Weighted clusters for the spin-1 Heisenberg model in a field on a bond-depleted simple cubic lattice, J = (1, 1, 1), h = 3.5

Spins 1 sit on an infinite simple cubic lattice with 1/6 of its bonds removed. Its 3D cell has eight sites (A1 to A8), and A8(−1,0,0) is A8 shifted by (−1,0,0) cells. Each cell's 20 bonds form three symmetry classes:
class 1, J₁ = 1: A1–A8, A1–A8(−1,0,0), A2–A7, A2–A7(−1,0,0), A3–A4, A3–A4(−1,0,0), A5–A6, A5–A6(−1,0,0) (making chains)
class 2, J₂ = 1: A1–A2, A1–A5, A2–A3, A3–A5, A4–A6, A4–A7, A6–A8, A7–A8 (making squares)
class 3, J₃ = 1: A1–A6(0,0,1), A2–A8(0,1,0), A3–A7(−1,0,−1), A4–A5(1,1,0) (making dimers)
H = Σ J Sᵢ·Sⱼ − h Σ Sᶻᵢ counts each bond once, with h = 3.5 and ħ = 1. Bound the ground-state energy per site, e.

Bounds are rounded outwards (lower ones down, upper ones up). Unless stated otherwise, gaps and percentages come from the printed numbers.

Let c₁, c₂, c₃ be the means of ⟨S·S⟩ over each class and m that of ⟨Sᶻ⟩ over the sites. Then e = c₁ + c₂ + 0.5 c₃ − 3.5 m. Let each bond take the field 0.7 |J| from each end. One bond has S·S = −2, −1, 1 at total spin 0, 1, 2, and its lowest levels there are −2, −1.7, −0.4. Term by term, e ≥ −(5/2) × 2 = −5.0000.

Any state bounds e from above. These repeat a unit along the given cell vectors, perhaps with commuting or disjoint gates on top, so that interval arithmetic can evaluate them on the infinite lattice.
optimized unit | repeated by | e ≤
16 unentangled spins | (1,1,1) (1,0,0) (0,1,−1) | −3.1125 + 10⁻⁶
16 spins with 40 commuting gates exp(−iθSᶻSᶻ), one a bond, in local axes | (1,1,1) (1,0,0) (0,1,−1) | −3.3130
two 8-site clusters | (1,1,1) (1,0,0) (0,1,−1) | −3.2446
two 8-site clusters joined by four 3-site and two 2-site gates | (1,1,1) (1,0,0) (0,1,−1) | −3.3015

For Anderson's cluster bound, spread one cell's total couplings, 8 for c₁, 8 for c₂, 4 for c₃ and −28 for m, over the matching terms in a cluster, to make an operator W. Averaged over its symmetry copies, ⟨W⟩ = 8e in the ground state, so e ≥ λ/8 for its lowest eigenvalue λ. The weights can be tuned, and other terms added with weights that cancel over equivalent places, since neither changes that average. These are five of 33 clusters tried with tuned weights, each the best trade-off of bound and simplicity in its size range, except IV, picked as a weaker contrast:
I, A1 with four of its five neighbours: A1, A2, A6(0,0,1), A8, A8(−1,0,0)
II, A1 with its five neighbours: A1, A2, A5, A6(0,0,1), A8, A8(−1,0,0)
III, A1 with its five neighbours and one further site: A1, A2, A5, A6(0,0,1), A4(−1,−1,0), A8, A8(−1,0,0)
IV, a class-2 bond with five of its eight neighbours: A1, A2, A3, A5, A8(0,1,0), A8, A8(−1,0,0)
V, A1 with its five neighbours and three further sites: A1, A2, A5, A6(0,0,1), A3, A8, A8(−1,0,0), A7, A7(−1,0,0)

The table has certified lower bounds on e, with the number of free weights in brackets. The gap is from a row's best bound to the best trial state's energy, relative to that energy's magnitude, 3.3130.
cluster | sites | bonds by class | equal weights | tuned weights | added one- and two-site terms | added three-site terms | gap | seconds
I | 5 | 2+1+1 | −5.2954 | −3.7025 (3) | −3.6795 (9) | none free | 11% | 0.7
II | 6 | 2+2+1 | −5.3334 | −3.5511 (5) | −3.5350 (19) | none free | 6.7% | 2
III | 7 | 2+2+2 | −4.9879 | −3.5426 (7) | −3.5093 (33) | −3.5088 (47) | 5.9% | 6
IV | 7 | 2+4+1 | −4.2867 | −3.6972 (8) | −3.6586 (39) | −3.6565 (81) | 10% | 6
V | 9 | 4+6+1 | −4.0539 | −3.5213 (11) | −3.4801 (73) | not run | 5.0% | 44
On V, tuned weights close 72% of the gap from −4.0539 and added one- and two-site terms 5.6%. The 6 sites of II beat the 7 of IV by 0.1215.

Number the sites of III from 1 to 7. Each row's terms share its weight evenly.
for | terms | equal weight | mean in a ground state of that W | tuned weight
c₁ | 1–6, 1–7 | 8 | −1.219 | 8
c₂ | 1–2 | 4 | −1.219 | 3.9
c₂ | 1–3 | 4 | −1.280 | 4.1
c₃ | 1–4 | 2 | −0.997 | 3.7
c₃ | 3–5 | 2 | 0.920 | 0.3
m | 1 | −4 | −0.774 | −14.8
m | 2 | −4 | 0.951 | −2.5
m | 3 | −4 | 0.936 | −2.9
m | 4 | −4 | 0.988 | −2.4
m | 5 | −4 | 0.999 | −0.2
m | 6, 7 | −8 | 0.951 | −5.2
Equal weights let m be −0.774 on site 1 but 0.999 on the equivalent site 5. Tuning gives these two terms the weights −15 and −0.20, and both means become 0.306 in a mixture of the tuned W's lowest states. For total Sᶻ = 0, 1, 2, 3, 4, W's lowest levels are −27.8370, −28.2014, −28.3493, −28.3214, −28.0371, and no other sector goes below the least of them. With these rounded weights, interval Cholesky factorization proves W ≥ −28.3493, so e ≥ −3.5437. The table's −3.5426 comes from a separate certificate, with the weights tuned to seven decimals.

That optimum still tells apart operators that the lattice makes equivalent. Added terms equalize the sets (a), (b) and (c) in turn, each the best of up to four tried, using seven of the 26 further free weights.
set | added terms | mean just before its turn | weight
(a) | SˣSˣ + SʸSʸ on 1–5 | 0.788 | −1.6
(a) | SˣSˣ + SʸSʸ on 2–4 | 0.968 | 1.6
(b) | (Sᶻ₁)² | 0.585 | 2.5
(b) | (Sᶻ₂)² | 0.498 | −0.5
(b) | (Sᶻ₃)² | 0.525 | −0.2
(b) | (Sᶻ₄)² | 0.496 | −0.8
(b) | (Sᶻ₅)² | 0.530 | 0
(b) | (Sᶻ₆)², (Sᶻ₇)² | 0.521 | −1
(c) | Sᶻ₁Sᶻ₄ | −0.020 | −1.6
(c) | Sᶻ₃Sᶻ₅ | −0.004 | 1.6
The eleven earlier weights are now 8, 4.1, 3.9, 4.7, −0.7, −16, −2, −2.6, −1.8, −0.6, −5. With this rounding, W ≥ −28.1004, so e ≥ −3.5126, a gain of 0.0311. With unrounded weights, the three steps bring 47%, 47% and 5% of the gain (99% in all, owing to rounding). The table's −3.5093 comes from a separate certificate, with all 33 free weights tuned to seven decimals.

The best lower bound is the table's entry for V with added one- and two-site terms, whose certificate isn't printed. So −3.4801 ≤ e ≤ −3.3130, which is 0.2005 to 0.3676 below the unentangled state's −3.1125.
uncertified mean | optimum of cluster V | best trial state | difference × coefficient in e
c₁ | −0.9582 | −0.8807 | 0.0775
c₂ | −0.9509 | −0.8807 | 0.0702
c₃ | −0.9821 | −0.8807 | 0.0507
m | 0.3085 | 0.3175 | −0.0315
The last column adds up to 0.1669, which differs from cluster V's gap of 0.1671 owing to rounding.

Retuning cluster III, without added terms, at other values of h gives these bounds, beside its uncertified means:
h | e ≥ | c₁ | c₂ | c₃ | m
0.5 | −3.0110 | −1.20 | −1.20 | −1.19 | 0.04
1.5 | −3.0994 | −1.16 | −1.16 | −1.15 | 0.13
2.5 | −3.2755 | −1.09 | −1.09 | −1.08 | 0.22
4.5 | −3.8993 | −0.83 | −0.82 | −0.81 | 0.41
5.5 | −4.3429 | −0.67 | −0.66 | −0.64 | 0.49
7.5 | −5.5138 | −0.12 | −0.11 | −0.11 | 0.70
Used as a trial state at another h, the original ground state has energy e + (−m)(h − 3.5), which can't be below that row's bound. Since e ≤ −3.3130, h = 5.5 gives m ≤ (−4.3429 + 3.3130)/(−2) ≤ 0.515 and h = 1.5 gives m ≥ (−3.0994 + 3.3130)/2 ≥ 0.106.